A sum of squares for a multi-spin Ising model in a transverse field on an infinite decorated chain of three sites per cell

Each site has a spin ½ with Pauli matrices X, Y, Z, and a string is a product of these. H is the sum of h over all shifts of the site numbers by multiples of 3. Enclose the ground-state energy per cell, e₀, for
  (a) h = 3Z₁Z₂Z₄ − X₁ − 2X₂ − 2X₃
  (b) h = −3Z₁Z₂Z₄ − 2X₁ − 2X₂ − 2X₃
  (c) h = −2Z₁Z₂Z₄ − 4X₁ − 5X₂ − 2X₃

Bounds are rounded outwards (lower ones down, upper ones up). Unless stated otherwise, percentages come from the rounded numbers as printed.

(a) Giving each term its own lowest eigenvalue, e₀ ≥ −8. The aim is to write the energy as a constant plus squares A†A, whose means cannot be negative. H is unchanged by shifts. Average the ground state over them, and write ≃ between operators that then have equal means. In A†A, two strings with real coefficients leave a cross term only if they commute, and a relative factor i reverses that. Take
  A₁ = 3X₄ − 3X₅ − 2iZ₁Z₂Y₄
    A₁†A₁ = 22 − 18X₄X₅ + 12Z₁Z₂Z₄ ≃ 22 − 18X₁X₂ + 12Z₁Z₂Z₄
  A₂ = 12 + 8Z₁Z₂Z₄ − 3X₁ − 6X₂
    A₂² = 253 + 192Z₁Z₂Z₄ − 72X₁ − 144X₂ + 36X₁X₂
Let W = 2A₁†A₁ + A₂², and compare it with the energy term by term:
operator | coefficient in W | in 72h
Z₁Z₂Z₄ | 2·12 + 192 = 216 | 216
X₁ | −72 | −72
X₂ | −144 | −144
X₃ | 0 | −144
X₁X₂ | 2·(−18) + 36 = 0 | 0
1 | 2·22 + 253 = 297 | 0
So 72h ≃ W − 297 − 144X₃. As ⟨W⟩ ≥ 0 and no string's mean exceeds 1 in size, e₀ ≥ (−297 − 144)/72 = −49/8 = −6.125.

For an upper bound, start from the state with X₁ = X₂ = X₃ = 1, repeated every three sites. With c = cos θ and s = sin θ, U = exp(iθG/2) has U†PU = cP + i·sPG if P anticommutes with G. Apply U, with all its repeats, for
  G = Z₁Y₂Z₄, c₁ = 4/5, s₁ = −3/5
Only products of the fixed strings have nonzero means in the starting state, so ⟨Z₁Z₂Z₄⟩ = s₁ = −3/5, ⟨X₁⟩ = c₁² = 16/25, ⟨X₂⟩ = c₁ = 4/5, ⟨X₃⟩ = 1. This gives ⟨h⟩ = 3·(−3/5) − 16/25 − 2·(4/5) − 2 = −6.04.

Hence −6.125 ≤ e₀ ≤ −6.04, a gap of 1.4% of the trial energy's depth below the spectrum's mean (at 0). A ring of 12 sites gives −6.059 (uncertified). Of the unrounded lower bound's slack in that ring, in shares rounded to add up, the squares in turn hold 26%, 74%, and the leftover terms 0%.

(b) Term by term, e₀ ≥ −9. Average as before. Take
  A₁ = 2 − 6X₄ + 3X₅ − 3iZ₁Z₂Y₄
    A₁†A₁ = 58 − 24X₄ + 12X₅ − 36X₄X₅ − 36Z₁Z₂Z₄ ≃ 58 − 24X₁ + 12X₂ − 36X₁X₂ − 36Z₁Z₂Z₄
  A₂ = 6 − 3Z₁Z₂Z₄ − 2X₁ − 3X₂
    A₂² = 58 − 36Z₁Z₂Z₄ − 24X₁ − 36X₂ + 12X₁X₂
Let W = A₁†A₁ + 3A₂²:
operator | in W | in 48h
Z₁Z₂Z₄ | −36 + 3·(−36) = −144 | −144
X₁ | −24 + 3·(−24) = −96 | −96
X₂ | 12 + 3·(−36) = −96 | −96
X₃ | 0 | −96
X₁X₂ | −36 + 3·12 = 0 | 0
1 | 58 + 3·58 = 232 | 0
So 48h ≃ W − 232 − 96X₃. Thus e₀ ≥ (−232 − 96)/48 = −41/6 ≥ −6.8334.

For an upper bound, start from the state with X₁ = X₂ = X₃ = 1, repeated every three sites. Apply U, with all its repeats, for
  G = Z₁Y₂Z₄, c₁ = 15/17, s₁ = 8/17
Then ⟨Z₁Z₂Z₄⟩ = s₁ = 8/17, ⟨X₁⟩ = c₁² = 225/289, ⟨X₂⟩ = c₁ = 15/17, ⟨X₃⟩ = 1. This gives ⟨h⟩ = −3·(8/17) − 2·(225/289) − 2·(15/17) − 2 = −1946/289 ≤ −6.7335.

Hence −6.8334 ≤ e₀ ≤ −6.7335, a gap of 1.5% of the trial energy's depth below the spectrum's mean (at 0). A ring of 12 sites gives −6.746. The squares hold 25%, 75%, and the leftover terms 0%.

(c) Term by term, e₀ ≥ −13. Average as before. Take
  A₁ = 6X₄ − 6X₅ + iZ₁Z₂Y₄
    A₁†A₁ = 73 − 72X₄X₅ − 12Z₁Z₂Z₄ ≃ 73 − 72X₁X₂ − 12Z₁Z₂Z₄
  A₂ = 5 − Z₁Z₂Z₄ − 2X₁ − 3X₂
    A₂² = 39 − 10Z₁Z₂Z₄ − 20X₁ − 30X₂ + 12X₁X₂
Let W = A₁†A₁ + 6A₂²:
operator | in W | in 36h
Z₁Z₂Z₄ | −12 + 6·(−10) = −72 | −72
X₁ | 6·(−20) = −120 | −144
X₂ | 6·(−30) = −180 | −180
X₃ | 0 | −72
X₁X₂ | −72 + 6·12 = 0 | 0
1 | 73 + 6·39 = 307 | 0
So 36h ≃ W − 307 − 24X₁ − 72X₃. Thus e₀ ≥ (−307 − 24 − 72)/36 = −403/36 ≥ −11.1945.

For an upper bound, start from the state with X₁ = X₂ = X₃ = 1, repeated every three sites. Apply U, with all its repeats, for
  G = Z₁Y₂Z₄, c₁ = 40/41, s₁ = 9/41
Then ⟨Z₁Z₂Z₄⟩ = s₁ = 9/41, ⟨X₁⟩ = c₁² = 1600/1681, ⟨X₂⟩ = c₁ = 40/41, ⟨X₃⟩ = 1. This gives ⟨h⟩ = −2·(9/41) − 4·(1600/1681) − 5·(40/41) − 2 ≤ −11.1243.

Hence −11.1945 ≤ e₀ ≤ −11.1243, a gap of 0.63% of the trial energy's depth below the spectrum's mean (at 0). A ring of 12 sites gives −11.154. The squares hold 1%, 61%, and the leftover terms 38%.